Nine quantum particles joined as a tree with four leaves: bounds from springs

Nine distinguishable particles of mass 1, except that number 9 has mass 2, move in the three-dimensional continuum at zero total momentum. They are bonded along 12, 13, 24, 26, 28, 45, 67, 89, and H = Σpᵢ²/2mᵢ + Σ_bonds v(r), with ħ = 1. Bound the ground-state energy E for v = √r and v = r⁴.

Bounds are rounded outwards (lower ones down, upper ones up), and the constants in their formulas in the safe direction. Percentages come from the printed numbers.

If the kinetic energy is at least Σap², with each p conjugate to its bond, then E is at least the sum of the lowest levels e(a) of ap² + v. The naive split divides each particle's 1/2m equally among its bonds. Any springs kr²/2 on the bonds give a split that wastes nothing: if their ground state has ⟨r²⟩ = (3/2)D on a bond, then a = kD²/2 and p = Σₗ⟨rₗ·r⟩pₗ/⟨r²⟩ (optimized Hall–Post). In the tables D, a and e are rounded down in turn, and sums count each bond of a row. For k = 1 the normal modes' z = ω² solve (z² − 3z + 1)²(2z⁴ − 19z³ + 54z² − 52z + 10) = 0, and are 0.253, 0.382, 0.382, 1.56, 2.39, 2.62, 2.62, 5.29, so Σω = ΣD ≈ 10.07.
bonds | naive a | D | a
12, 24, 26 | 1/4 + 1/8 = 3/8 | 1.22438 | 0.74955
13, 45, 67 | 1/4 + 1/2 = 3/4 | 1.35271 | 0.91491
28 | 1/8 + 1/4 = 3/8 | 1.20544 | 0.72654
89 | 1/4 + 1/4 = 1/2 | 1.13517 | 0.64430

For v = √r, scaling gives e(a) ≥ 1.83339 a^(1/5). The best springs obey k ∝ 1/D^(3/4), solved by iteration (0.09 s) and rounded.
bond | naive e | e at k = 1 | tuned k | D | a | e
12 (×3) | 1.506 | 1.73067 | 0.91 | 1.28652 | 0.75308 | 1.73229
13 (×3) | 1.730 | 1.80106 | 0.82 | 1.48947 | 0.90959 | 1.79897
28 | 1.506 | 1.71991 | 0.94 | 1.24271 | 0.72583 | 1.71957
89 | 1.596 | 1.67908 | 1 | 1.13852 | 0.64811 | 1.68106
Summing over bonds gives E ≥ 12.810 (naive), 13.99418 (k = 1) and 13.99441 (tuned k). Parabolas α + 0.173 kr²/2 that touch v lie above it, so envelope theory gives Σα + (3/2)Σω ≤ 8.891 + 14.225 × √0.173, and E ≤ 14.808. A Gaussian with variances sD has ⟨H⟩ ≤ 3.5562/s + 10.604 s^(1/4), so E ≤ 14.058 at s = 1.26. Write it as exp(−ρ²/4s). Any function of this hyperradius ρ sees at most −0.59270∇² + 4.8288 √ρ in 24 dimensions, the operator that reproduces those terms, so E ≤ 14.048. On a tree, a product of two-body ground states has no cross terms, so E ≤ 7 e(1) + e(3/4) ≤ 14.565, as e(1) ≤ 1.8334.
Thus 13.99441 ≤ E ≤ 14.048. Relative to the best upper bound, the three splits fall short by 8.8%, 0.38% and 0.38%, and the envelope misses by 5.4%. Tuning the springs closes under 1% of the gap left at k = 1.

For v = r⁴, scaling gives e(a) ≥ 3.79967 a^(2/3). The best springs obey k ∝ D, solved by iteration (0.08 s) and rounded.
bond | naive e | e at k = 1 | tuned k | D | a | e
12 (×3) | 1.975 | 3.1353 | 0.93 | 1.26702 | 0.74648 | 3.1267
13 (×3) | 3.136 | 3.5809 | 1 | 1.35534 | 0.91847 | 3.5902
28 | 1.975 | 3.0708 | 0.93 | 1.25183 | 0.72869 | 3.0768
89 | 2.393 | 2.8344 | 0.89 | 1.20082 | 0.64167 | 2.8267
Summing over bonds gives E ≥ 19.701 (naive), 26.0538 (k = 1) and 26.0542 (tuned k). Parabolas α + 4.05 kr²/2 that touch v lie below it, so envelope theory gives Σα + (3/2)Σω ≥ −7.435 + 14.750 × √4.05, and E ≥ 22.248. A Gaussian with variances sD has ⟨H⟩ ≤ 3.6878/s + 200.05 s², so E ≤ 26.384 at s = 0.21. Functions of its hyperradius see at most −0.61464∇² + 0.32060 ρ⁴ in 24 dimensions, so E ≤ 26.317. On a tree, a product of two-body ground states has no cross terms, so E ≤ 7 e(1) + e(3/4) ≤ 29.735, as e(1) ≤ 3.79968.
Thus 26.0542 ≤ E ≤ 26.317. Relative to the best upper bound, the three splits fall short by 25%, 1.0% and 1.0%, and the envelope misses by 15%. Tuning the springs closes under 1% of the gap left at k = 1.